Anisotropic Rabi model: lowest level of a sector

A doublet (σz = ±1, σ₊ = σ₋† = |↑⟩⟨↓|) couples to an untruncated oscillator a. In units of a's quantum,
H = a†a + 0.5σz + 0.2(aσ₊ + a†σ₋) + 0.8(a†σ₊ + aσ₋).
Enclose the lowest energy E among the states that H connects to |0,↓⟩ (no quanta).

Bounds are rounded outwards (lower ones down, upper ones up). Gaps, misses and percentage errors come from the printed numbers.

aσ₊ annihilates |0,↓⟩, and a†σ₊ and a†σ₋ alternately generate |0,↓⟩, |1,↑⟩, |2,↓⟩, |3,↑⟩, |4,↓⟩, …. In this chain d(n) = ⟨n|H|n⟩ and β(n) = ⟨n−1|H|n⟩², counting sites from 0.
|2j,↓⟩: d(2j) = 2j − 0.5, β(2j) = 0.04(2j).
|2j+1,↑⟩: d(2j+1) = (2j+1) + 0.5 = 2j + 1.5, β(2j+1) = 0.64(2j+1).
Thus d = −0.5, 1.5, 1.5, 3.5, 3.5, 5.5, 5.5, 7.5, … and β = 0, 0.64, 0.08, 1.92, 0.16, 3.2, 0.24, 4.48, ….

For any weight q > 0, a link can lower the energy by at most qψ(n)² + (β/q)ψ(n−1)², by a completed square. So H ≥ diag R, with R(n) = d(n) − q(n) − β(n+1)/q(n+1) and q(0) = 0. The weights q(2j) = 2j and q(2j+1) = 2j+1 give
R(2j) = 2j − 0.5 − 2j − 0.64 = −1.14,
R(2j+1) = 2j + 1.5 − (2j+1) − 0.04 = 0.46.
So R = −1.14, 0.46, −1.14, 0.46, −1.14, … and E ≥ R(0) = −1.14.

Now keep sites 0 to 3 exact. For the tail, q(2j) = 0.625(2j) and q(2j+1) = 0.625(2j+1) give
R(2j) = 2j − 0.5 − 0.625(2j) − 1.024 = 0.75j − 1.524,
R(2j+1) = 2j + 1.5 − 0.625(2j+1) − 0.064 = 0.75j + 0.811.
Beyond site 3, R(n) ≥ R(4) = −0.024 ≥ x = −0.7856, so there the pivots of H − x, eliminated inwards by p(n) = d(n) − x − β(n+1)/p(n+1), are at least q(n). From q(4) = 2.5, rounding down:
p(3): 4.2856 − 0.16/2.5 → 4.2216
p(2): 2.2856 − 1.92/4.2216 → 1.8307
p(1): 2.2856 − 0.08/1.8307 → 2.2419
p(0): 0.2856 − 0.64/2.2419 → 0.0001
All are positive, so E ≥ −0.7856. The state ψ = (50, −18, 3, −1) has Σψ² = 2834 and Σdψ² = −1250 + 486 + 13.5 + 3.5 = −747, and the links subtract 2(900√0.64 + 54√0.08 + 3√1.92) ≥ 1478.86, so ⟨H⟩ ≤ (−747 − 1478.86)/2834 ≤ −0.7854.

The coupling lowers the level by S = d(0) − E ≈ 0.285. Each row is a separate certificate, whose pivots keep more digits than the worked ones.
last site kept | lower (pivots) | upper (chain cut there) | gap/S | time
1 | −0.7878 | −0.7806 | 0.025 | 2 ms
2 | −0.7878 | −0.7845 | 0.012 | 2 ms
3 | −0.785487 | −0.785468 | 6.7e-5 | 3 ms
4 | −0.7854823 | −0.7854789 | 1.2e-5 | 3 ms
5 | −0.785480360 | −0.785480342 | 6.3e-8 | 3 ms

The bound −1.14 misses by 124% of S, of which 51% is ⟨R⟩ − R(0) and 49% the dropped squares. Uncertified, ⟨a†a⟩ ≈ 0.119 and ⟨σz⟩ ≈ −0.774.

Second-order perturbation theory about site 0 gives −0.5 − 0.64/2 ≈ −0.8200, which is too low by 12% of S. Fourth order adds (0.64/2²)(0.64/2 − 0.08/2) ≈ 0.0448, and the sum, −0.7752, is too high by 3.6% of S. Without the odd links (rotating-wave approximation) the lowest level is the unpaired |0,↓⟩, at −0.5, which is too high by 100% of S.

With the couplings scaled by λ, new round weights, and the miss and S taken from each row's upper bound:
λ | bound from the least R | E | its miss/S
0.25 | −0.5400 | [−0.5199, −0.5198] | 102%
0.5 | −0.6600 | [−0.5774, −0.5773] | 107%
1.5 | −1.940 | [−1.083, −1.082] | 147%
2 | −3.060 | [−1.447, −1.446] | 171%
3 | −6.26 | [−2.47, −2.46] | 194%